Counting the levels of a cored Dehnen halo

In the continuum in three dimensions, H = −½∇² + V(r) (ħ = 1, unit mass), with V(r) = −15(1 + 2r)/(1 + r)². For E = −3, −4 and −6, limit the number N(ℓ) of levels below E with angular momentum ℓ, and the total Σ(2ℓ + 1)N(ℓ).

Limits and their constants are rounded outwards to the digits shown (lower ones down, upper ones up), before being turned into whole counts. The tables' limits and the percentages come from the printed numbers.

In t = ln r, N(ℓ) counts the levels of −d²/dt² − q below −λ², where λ = ℓ + ½ and q = r²(E − V)/0.5. At E = −3, q = −6r²(−4 − 8r + r²)/(1 + r)², which peaks at r ≈ 4.7 and vanishes at 8.47. As q ≤ 79.6 ≤ 9.5², only ℓ ≤ 8 can count (Hardy). Each nodal interval needs its own share of ∫q₊^p dt, where q₊ = max(q, 0) (Bargmann for p = 1, otherwise Glaser–Martin–Grosse–Thirring):
∫q₊ dt ≈ 117.48, times 1/2, gives N ≤ 58.74/λ
∫q₊² dt ≈ 6515.3, times 3/16, gives N ≤ 1222/λ³
∫q₊⁴ dt ≈ 2.8994×10⁷, times 945/8192, gives N ≤ 3345000/λ⁷
∫√q₊ dt ≈ 19.295, times 2/π, gives N ≤ 12.29, as V is monotonic (Calogero–Cohn)
Solvable wells in t, with y ∝ r^b, give both limits. Morse's c + A(2y − y²) has ⌈(√A − √(λ² − c))/|b| − ½⌉ levels. Pöschl and Teller's c + Ay/(1 + y)² has ⌈(√(A + b²/4) − 2√(λ² − c))/b − ½⌉ levels. A negative count means none. Interval arithmetic proves:
(a) Aimed at ℓ = 6, y = (r/4.7)^(5/4) allows q ≥ −7.44 + 87(2y − y²), so N ≥ ⌈6.961 − 4√(λ² + 7.44)/5⌉.
(b) Aimed at ℓ = 0, y = (r/5)^(3/2) allows q ≥ −0.31 + 77(2y − y²), so N ≥ ⌈5.3499 − 2√(λ² + 0.31)/3⌉.
(c) Aimed at ℓ = 6, y = (r/4.4)³ allows q ≤ 25.2 + 228y/(1 + y)², so N ≤ ⌈4.558 − 2√(λ² − 25.2)/3⌉ for λ² > 25.2.
(d) Aimed at ℓ = 0, y = r/4.7 allows q ≤ 81(2y − y²), so N ≤ ⌈8.500 − λ⌉.
The table has the three integral limits that depend on λ, which are to be rounded down, and the lettered ones, which are to be rounded up. Then come the range that all the limits prove, Calogero and Cohn's included, and the true N from a validated node count.
ℓ | p=1 | p=2 | p=4 | (a) | (b) | (c) | (d) | proved | N
0 | 117.5 | 9780 | 429000000 | 4.74 | 4.85 | none | 8.00 | 5–8 | 6
1 | 39.2 | 363 | 196000 | 4.47 | 4.28 | none | 7.00 | 5–7 | 5
2 | 23.5 | 78.3 | 5490 | 4.001 | 3.64 | none | 6.00 | 5–6 | 5
3 | 16.8 | 28.6 | 520 | 3.41 | 2.98 | none | 5.00 | 4–5 | 4
4 | 13.1 | 13.5 | 89.6 | 2.75 | 2.32 | none | 4.00 | 3–4 | 3
5 | 10.7 | 7.35 | 21.98 | 2.04 | 1.66 | 3.06 | 3.00 | 3 | 3
6 | 9.04 | 4.45 | 6.83 | 1.32 | 1.0006 | 1.81 | 2.00 | 2 | 2
7 | 7.84 | 2.90 | 2.51 | 0.57 | 0.33 | 0.85 | 1.00 | 1 | 1
8 | 6.92 | 1.99 | 1.05 | −0.19 | −0.33 | −0.01 | 0.00 | 0 | 0
The total, 175, is bracketed by 5 + 15 + 25 + 28 + 27 + 33 + 26 + 15 = 174 and 8 + 21 + 30 + 35 + 36 + 33 + 26 + 15 = 204. For ℓ ≤ 8, Bargmann alone allows 1012, and all the integrals 476. Numerically, as λ rises from ½, N drops at λ ≈ 1.20, 2.84, 4.32, 5.71, 7.03 and 8.30. These have Σλ ≈ 29.40 and Σλ³ ≈ 1211, which are 50% and 99% of their Lieb–Thirring limits, 58.74 and 1222.

At E = −4, q = −2r²(−11 − 22r + 4r²)/(1 + r)², which peaks at r ≈ 3.4 and vanishes at 5.96. As q ≤ 47.25 ≤ 7.5², only ℓ ≤ 6 can count. The integrals are about 66.587, 2187.2, 3427300 and 14.272, so N ≤ 33.30/λ, 410.1/λ³, 395400/λ⁷ and 9.09.
(a) Aimed at ℓ = 4, y = (r/3.4)^(5/4) allows q ≥ −6.77 + 54(2y − y²), so N ≥ ⌈5.378 − 4√(λ² + 6.77)/5⌉.
(b) Aimed at ℓ = 0, y = (r/3.6)^(3/2) allows q ≥ −0.37 + 46(2y − y²), so N ≥ ⌈4.021 − 2√(λ² + 0.37)/3⌉.
(c) Aimed at ℓ = 4, y = (r/3.1)³ allows q ≤ 11.07 + 156y/(1 + y)², so N ≤ ⌈3.694 − 2√(λ² − 11.07)/3⌉ for λ² > 11.07.
(d) Aimed at ℓ = 0, y = r/3.4 allows q ≤ 48(2y − y²), so N ≤ ⌈6.429 − λ⌉.
ℓ | p=1 | p=2 | p=4 | (a) | (b) | (c) | (d) | proved | N
0 | 66.6 | 3290 | 50700000 | 3.25 | 3.49 | none | 5.93 | 4–6 | 4
1 | 22.2 | 122 | 23200 | 2.97 | 2.94 | none | 4.93 | 3–5 | 4
2 | 13.4 | 26.3 | 648 | 2.49 | 2.30 | none | 3.93 | 3–4 | 3
3 | 9.52 | 9.57 | 61.5 | 1.88 | 1.65 | 2.97 | 2.93 | 2–3 | 2
4 | 7.40 | 4.51 | 10.6 | 1.21 | 0.99 | 1.68 | 1.93 | 2 | 2
5 | 6.06 | 2.47 | 2.60 | 0.51 | 0.33 | 0.78 | 0.93 | 1 | 1
6 | 5.13 | 1.50 | 0.81 | −0.23 | −0.34 | −0.02 | −0.07 | 0 | 0
The total, 74, is bracketed by 4 + 9 + 15 + 14 + 18 + 11 = 71 and 6 + 15 + 20 + 21 + 18 + 11 = 91.

At E = −6, q = −6r²(−3 − 6r + 2r²)/(1 + r)², which peaks at r ≈ 2.1 and vanishes at 3.44. As q ≤ 18.69 ≤ 4.5², only ℓ ≤ 3 can count. The integrals are about 24.483, 316.39, 77402 and 8.4309, so N ≤ 12.25/λ, 59.33/λ³, 8929/λ⁷ and 5.37.
(a) Aimed at ℓ = 0, y = (r/2.1)^(3/2) allows q ≥ −0.55 + 19(2y − y²), so N ≥ ⌈2.405 − 2√(λ² + 0.55)/3⌉.
(b) Aimed at ℓ = 2, y = (r/1.8)³ allows q ≤ 2.6 + 72y/(1 + y)², so N ≤ ⌈2.373 − 2√(λ² − 2.6)/3⌉ for λ² > 2.6.
(c) Aimed at ℓ = 0, y = (r/1.6)^(5/2) allows q ≤ 0.19 + 92y/(1 + y)², so N ≤ ⌈3.370 − 4√(λ² − 0.19)/5⌉.
ℓ | p=1 | p=2 | p=4 | (a) | (b) | (c) | proved | N
0 | 24.5 | 475 | 1150000 | 1.80 | none | 3.18 | 2–4 | 2
1 | 8.17 | 17.6 | 523 | 1.28 | none | 2.23 | 2–3 | 2
2 | 4.90 | 3.80 | 14.7 | 0.66 | 1.10 | 1.41 | 1–2 | 1
3 | 3.50 | 1.39 | 1.39 | 0.01 | 0.31 | 0.60 | 1 | 1
The total, 20, is bracketed by 2 + 6 + 5 + 7 = 20 and 4 + 9 + 10 + 7 = 30.